Exactly solvable pieces for the spin-5/2 Heisenberg model on a five-coordinated tetragonal net, J = (1, 1, 1)

Spins 5/2 sit on an infinite five-coordinated tetragonal net. Its 3D cell has four sites (A1 to A4), and A3(−1,0,0) is A3 shifted by (−1,0,0) cells. Each cell's ten bonds form three symmetry classes:
class 1, J₁ = 1: A1–A2, A3–A4 (making dimers)
class 2, J₂ = 1: A1–A3(−1,0,0), A1–A4(−1,−1,−1), A2–A3(0,1,0), A2–A4(0,0,−1) (making squares)
class 3, J₃ = 1: A1–A3(−1,0,−1), A1–A4, A2–A3, A2–A4(−1,0,−1) (making chains)
H = Σ J Sᵢ·Sⱼ counts each bond once, with ħ = 1. Bound the ground-state energy per site, e.

Decimal bounds are rounded outwards (lower ones down, upper ones up). Gaps and percentages come from the printed numbers.

Let cₖ be the mean of ⟨S·S⟩ over class k. The classes have 1/2, 1 and 1 bonds per site, so e = (1/2)c₁ + c₂ + c₃. An operator inequality on a small piece, averaged over its symmetry copies, constrains c₁, c₂ and c₃ in any state. Minimizing e under such constraints gives a lower bound. A piece's sites are numbered as listed, and a sum of spins shares its letter with its quantum number.

Single bonds allow −35/4 ≤ c₁, c₂, c₃ ≤ 25/4, so e ≥ −175/8, with the optimum c = (−35/4, −35/4, −35/4).

Stars.
(a) On the five-arm star {A1, A2, A4, A3(−1,0,0), A3(−1,0,−1), A4(−1,−1,−1)}, K = S₂+…+S₆ and T = S₁+K give S₁·K = (1/2)T(T+1) − (1/2)K(K+1) − 35/8, with minimum −135/4 at (K, T) = (25/2, 10) (next −125/4 at (23/2, 9), then −115/4 at (21/2, 8)). Its bonds 1–2 (class 1), 1–4, 1–6 (class 2) and 1–3, 1–5 (class 3) give c₁ + 2c₂ + 2c₃ ≥ −135/4, which the last optimum's −175/4 violates.
By (a), e = (1/2)(c₁ + 2c₂ + 2c₃) ≥ −135/8, now at c = (−35/4, −25/4, −25/4).

Complete multipartite pieces.
(b) On the square {A1, A3, A2, A4} (opposite corners first), K = S₁+S₂, L = S₃+S₄ and T = K+L give K·L = (1/2)T(T+1) − (1/2)L(L+1) − (1/2)K(K+1), with minimum −30 at (K, L, T) = (5, 5, 0) (next −29 at (5, 5, 1)). Its bonds 1–3, 2–4 (class 1) and 1–4, 2–3 (class 3) give 2c₁ + 2c₃ ≥ −30, which the last optimum's −30 just meets.
They gain nothing, as c = (−35/4, −25/4, −25/4) still satisfies both inequalities kept for these pieces. The other is 4c₂ ≥ −30, from equal weights on the square {A1, A2(−1,−1,0), A3(−1,0,0), A4(−1,−1,−1)} (opposite corners first).

Trial states give upper bounds.
Point the spins in a plane, with A1 at 0°, A2 at 180°, A3 at 45°, A4 at 225°, and turn them by 270°, 270° and 270° per cell along the three axes. Then c₁ = (25/4)cos 180°, c₂ = (25/4)cos 135° and c₃ = (25/4)cos 135°, so e ≤ −11.9638.
Put A3 and A4 down and A1 and A2 up in every cell. Then 0 of 2, 4 of 4 and 4 of 4 bonds are antiparallel, so c = (25/4, −25/4, −25/4) and e ≤ −75/8 = −9.375.
On each antiparallel bond, with i up and j down, now apply exp(−2iθ SˣᵢSʸⱼ), and write s = sin θ, u = cos θ. These gates commute, and a partner of spin S shortens a site's mean spin by u^(2S). Summing 2S over a site's partners gives m = 20. With g = uᵐ⁻¹, a gated bond's ⟨S·S⟩ is multiplied by gᵢgⱼ + s(gᵢ + gⱼ), and any other's by u^(2S) for each partner that its ends don't share:
  c₁ = (25/4)u⁴⁰
  c₂ = −(25/4)u³⁸ − (25/2)su¹⁹
  c₃ = −(25/4)u³⁸ − (25/2)su¹⁹
At s = 0.07, c ≈ (5.66519, −6.52819, −6.52819) and e ≤ −10.2237.

Each row keeps the pieces above it, except in the last column. Gaps run from the exact fractions above to the −11.9638 of the coplanar state, relative to its magnitude.
pieces added | inequalities kept for these pieces (the strongest for each left side) | e ≥ | gap | e ≥ from these and single bonds
single bonds | 6 | −21.8750 | 83% | −21.8750
stars | 13 | −16.8750 | 41% | −16.8750
complete multipartite pieces | 2 | −16.8750 | 41% | −19.3750
The last column also rests on:
  for complete multipartite pieces, e = (1/2)c₃ + (1/4)(2c₁ + 2c₃) + (1/4)(4c₂) ≥ −35/8 − 15/2 − 15/2 = −155/8
Of the inequalities kept in all rows together, twelve aren't printed above, as no bound in the table needs them.

So −16.8750 ≤ e ≤ −11.9638. With e ≤ −11.9638, single bonds and the lettered inequalities force c₂ ≤ −0.088; c₃ ≤ 1.162.

Varying J₂ alone also uses:
  c₁ + 2c₃ ≥ −85/4, from equal weights on the three-arm star {A1, A2, A4, A3(−1,0,−1)}
  c₁ + 2c₂ ≥ −85/4, from equal weights on the three-arm star {A1, A2, A3(−1,0,0), A4(−1,−1,−1)}
  2c₂ + 2c₃ ≥ −55/2, from equal weights on the four-arm star {A1, A4, A3(−1,0,0), A3(−1,0,−1), A4(−1,−1,−1)}
The bound is then a broken line:
J₂ | optimal c | e ≥
0 to 1 | (−35/4, −25/4, −25/4) | −85/8 − (25/4)J₂
1 to 2 | (−25/4, −15/2, −25/4) | −75/8 − (15/2)J₂